Linear HHeH³⁺ along a magnetic field of 1.2e9 T

Nuclei of charges 1, 2 and 1 are fixed on the z axis at −0.3, 0 and 0.3, at distances r₁, r₂ and r₃ from the electron. In atomic units the nonrelativistic electron has H = ½(p + A)² − 2500 − 1/r₁ − 2/r₂ − 1/r₃, with A = 2500(−y, x, 0), so B = 5000, and the lowest Landau level is at 0. In the 3D continuum, enclose E, the lowest level with L_z = 0.

Bounds, including those on constants and percentages, are rounded outwards (lower ones down, upper ones up), as are the least and greatest depths. Gaps and percentages come from the printed numbers.

A share 0.078 of p²/2 holds the united charge's level n = 1 at −8/0.078, and lowers the Landau level by 2500(1 − √0.922) ≈ 99.5, so E ≥ −203.

The Landau level n costs 5000n. Let Vₙ(z) be the attraction's element between levels 0 and n. A unit charge at the origin has V₀ = 50·g, with ζ = 50·|z| and g = √π exp(ζ²) erfc ζ. That peaks at √(2500π) ≤ 88.7, where (Vₙ/V₀)² = 1/4, 9/64 and 25/256 for n = 1, 2, 3, and falls as 1/|z| − 0.0002/|z|³. On n ≥ 1, a computed matrix norm gives 1/r ≤ 1.61n√B, so the attraction uses at most 4·1.61/√5000 ≤ 0.092 of those levels' cost. Completing the square on them puts E between the lowest levels of the 1D wells V₀ (of all the nuclei) and
  W = V₀ + Y/0.908,  Y = Σ Vₙχₙ over all n ≥ 1.
Freezing z gives χₙ = Vₙ/(5000n), and Schur's test allows the smoothed χₙ = (5000n + ½p_z²)⁻¹Vₙ. The table's Y is summed from unrounded Vₙ.
z | axial attraction | V₀ | V₁ | V₂ | frozen Y | smoothed Y
0 | ∞ | 184 | 88.6 | 66 | 2.8 | 1.4
0.15 | 22.2 | 22.0 | 0.171 | 0.0042 | 5.9e-6 | 6.2e-6
0.3 | ∞ | 96.9 | 44.3 | 33 | 0.69 | 0.35
0.305 | 208 | 76.5 | 25.9 | 16 | 0.18 | 0.14
0.31 | 108 | 62.6 | 15.9 | 8.3 | 0.060 | 0.064
0.32 | 57.9 | 45.7 | 6.85 | 2.5 | 0.010 | 0.014
0.34 | 32.4 | 30.1 | 1.86 | 0.36 | 7.1e-4 | 0.0011
0.4 | 16.4 | 16.2 | 0.186 | 0.0092 | 6.9e-6 | 7.9e-6
0.7 | 6.36 | 6.35 | 0.00446 | 1.3e-5 | 4.0e-9 | 4.0e-9

The nodes of u″ = −q²u, q² = 2(depth + ε), count the levels below ε. Take ε = −54.3 with the frozen W's greatest depth in each step, and ε = −34 with V₀'s least. Start from u′(0) = 0, by symmetry, and carry q and u′/u unrounded.
z | greatest | q | final u′/u | least | q | final u′/u
0 to 0.005 | 187 | 16.3 | −1.33 | 143 | 14.8 | −1.09
0.005 to 0.011 | 145 | 13.5 | −2.44 | 111 | 12.4 | −2.03
0.011 to 0.018 | 112 | 10.7 | −3.31 | 87.4 | 10.3 | −2.82
0.018 to 0.029 | 87.7 | 8.17 | −4.20 | 65.1 | 7.89 | −3.62
0.029 to 0.04 | 65.4 | 4.71 | −4.66 | 51.9 | 5.98 | −4.18
0.04 to 0.06 | 52.1 | 2.10i | −5.04 | 38.6 | 3.03 | −4.76
0.06 to 0.1 | 38.7 | 5.59i | −4.75 | 27 | 3.74i | −5.19
0.1 to 0.21 | 27.2 | 7.36i | 0.316 | 21.3 | 5.04i | −5.50
0.21 to 0.29 | 63.3 | 4.24 | −1.15 | 22.2 | 4.86i | −6.37
0.29 to 0.32 | 97.8 | 9.33 | −3.97 | 45.7 | 4.84 | −8.77
Beyond 0.32 the depths 45.9 and 0 add a node if u′/u < −4.10 and −8.25. With 0 and 1 nodes in z > 0, −54.3 ≤ E ≤ −34.

With fine steps, and χ₁ to χ_N smoothed and used in the trial f(z)(|0⟩ + Σχₙ|n⟩):
N | lower | upper | gap/binding | seconds
0 | −41.74 | −41.62 | 0.29% | 0.7
1 | −41.716 | −41.674 | 0.10% | 0.7
3 | −41.711 | −41.689 | 0.053% | 0.7
10 | −41.709 | −41.694 | 0.036% | 0.7
40 | −41.709 | −41.695 | 0.034% | 0.7
Relative gaps use the electron's binding energy at the best upper bound, 41.695, or about 1130 eV. The adiabatic approximation, which keeps V₀ alone, has its level between −41.626 and −41.622. So the fine steps account for a gap of at most 0.0096%, and that approximation misses between 0.16% and 0.21% of the binding. The binding energy is overstated 4.9 times by the shared kinetic energy.

The adiabatic state has ⟨V₀⟩ ≈ 52.3 and √⟨z²⟩ ≈ 0.136 (uncertified), and rms distance from the axis √(2/5000) ≈ 0.0200.

At spacing R the nuclei repel with (9/2)/R:
R | E from | to | total from | to
0.075 | −68.54 | −68.51 | −8.54 | −8.51
0.15 | −54.19 | −54.16 | −24.19 | −24.16
0.225 | −46.22 | −46.20 | −26.22 | −26.20
0.3 | −41.71 | −41.69 | −26.71 | −26.69
0.45 | −37.67 | −37.65 | −27.67 | −27.65
0.6 | −36.16 | −36.14 | −28.66 | −28.64
1.2 | −34.35 | −34.33 | −30.60 | −30.58
These points don't bracket a minimum. A lone He⁺ with L_z = 0 has its lowest level between −32.67 and −32.65, below every total here.